A conformal image of the disc, of degree 11 and with twofold symmetry

The region is the image of |z| < 1 under f = z + z³/6 + z⁵/10 + z⁷/28 + z⁹/36 + z¹¹/44. Bound the lowest eigenvalue λ of the continuum −∇² with a hard wall.

Bounds are rounded outwards (lower ones down, upper ones up). Gaps and percentages come from the printed bounds.

Here f′ = 1 + z²/2 + z⁴/2 + z⁶/4 + z⁸/4 + z¹⁰/4. As (1 − z²)f′ = 1 − z²/2 − z⁶/4 − z¹²/4 has a positive real part, f is close-to-convex and so one-to-one (Kaplan). Pulled back to the disc, with z = r exp(iθ), the problem is −∇²ψ = λ|f′|²ψ. The area is π(1 + 1/12 + 1/20 + 1/112 + 1/144 + 1/176) ≤ 1.15489π, so with j = 2.4048255…, Faber–Krahn gives λ ≥ j²/1.15489 ≥ 5.007. The trial state 1 − r² gives λ ≤ 1/(1/6 + 1/240 + 1/840 + 1/8064 + 1/15840 + 1/27456) ≤ 5.806. The torsion function solves −∇²w₁ = |f′|² term by term:

source | term of w₁ | ∫source×w₁/π
1 | (1 − r²)/4 | 0.132863
r⁴/4 | (1 − r⁶)/144 | 0.005667
r⁸/4 | (1 − r¹⁰)/400 | 0.002296
r¹²/16 | (1 − r¹⁴)/3136 | 0.000310
r¹⁶/16 | (1 − r¹⁸)/5184 | 0.000194
r²⁰/16 | (1 − r²²)/7744 | 0.000133
r² × cos 2θ | (r² − r⁴)/12 × cos 2θ | 0.004450
r⁶/2 × cos 2θ | (r² − r⁸)/120 × cos 2θ | 0.000920
r¹⁰/4 × cos 2θ | (r² − r¹²)/560 × cos 2θ | 0.000252
r¹⁴/8 × cos 2θ | (r² − r¹⁶)/2016 × cos 2θ | 0.000079
r¹⁸/8 × cos 2θ | (r² − r²⁰)/3168 × cos 2θ | 0.000055
r⁴ × cos 4θ | (r⁴ − r⁶)/20 × cos 4θ | 0.001038
r⁸/4 × cos 4θ | (r⁴ − r¹⁰)/336 × cos 4θ | 0.000142
r¹²/4 × cos 4θ | (r⁴ − r¹⁴)/720 × cos 4θ | 0.000089
r¹⁶/8 × cos 4θ | (r⁴ − r¹⁸)/2464 × cos 4θ | 0.000031
r⁶/2 × cos 6θ | (r⁶ − r⁸)/56 × cos 6θ | 0.000121
r¹⁰/4 × cos 6θ | (r⁶ − r¹²)/432 × cos 6θ | 0.000038
r¹⁴/4 × cos 6θ | (r⁶ − r¹⁶)/880 × cos 6θ | 0.000027
r⁸/2 × cos 8θ | (r⁸ − r¹⁰)/72 × cos 8θ | 0.000052
r¹²/4 × cos 8θ | (r⁸ − r¹⁴)/528 × cos 8θ | 0.000018
r¹⁰/2 × cos 10θ | (r¹⁰ − r¹²)/88 × cos 10θ | 0.000022

The last column adds up to m₁ ≤ 0.14880. The disc with the same torsional rigidity πm₁ has a lower level (Kohler-Jobin), so λ ≥ j²/√(8m₁) ≥ 5.3005. Iterate −∇²wₙ₊₁ = |f′|²wₙ exactly, with mₙ = ∫|f′|²wₙ/π and m₀ = area/π. Then wₙ has the energy m₂ₙ₋₁/m₂ₙ, an upper bound, and the variance m₂ₙ₋₂/m₂ₙ − (m₂ₙ₋₁/m₂ₙ)². From below, Payne–Rayner's (∫ψ)² ≥ (4π/λ)∫ψ² gives λ²ⁿ⁺¹ ≥ 4/m₂ₙ, and Temple can use λ₂ ≥ 10, twice Faber–Krahn's bound (Krahn–Szegő).

n | m₂ₙ₋₁ | m₂ₙ | variance | Payne–Rayner | Temple | upper | Temple's gap/upper | time so far
1 | 0.1487949 | 0.02568660 | 11.4053 | 5.3800 | 3.081 | 5.793 | 47% | 5 ms
2 | 0.004591905 | 0.0008265426 | 0.213 | 5.4570 | 5.507 | 5.5556 | 0.87% | 40 ms
3 | 0.0001490207 | 2.687902×10⁻⁵ | 0.0131 | 5.4821 | 5.5411 | 5.54413 | 0.055% | 0.1 s

The best mixtures of the first two, three and four iterates put λ in [5.521, 5.547], [5.54292, 5.54324] and [5.543203, 5.543205]. Against the last upper bound, Faber–Krahn is 9.7% too low, and Kohler-Jobin 4.4%.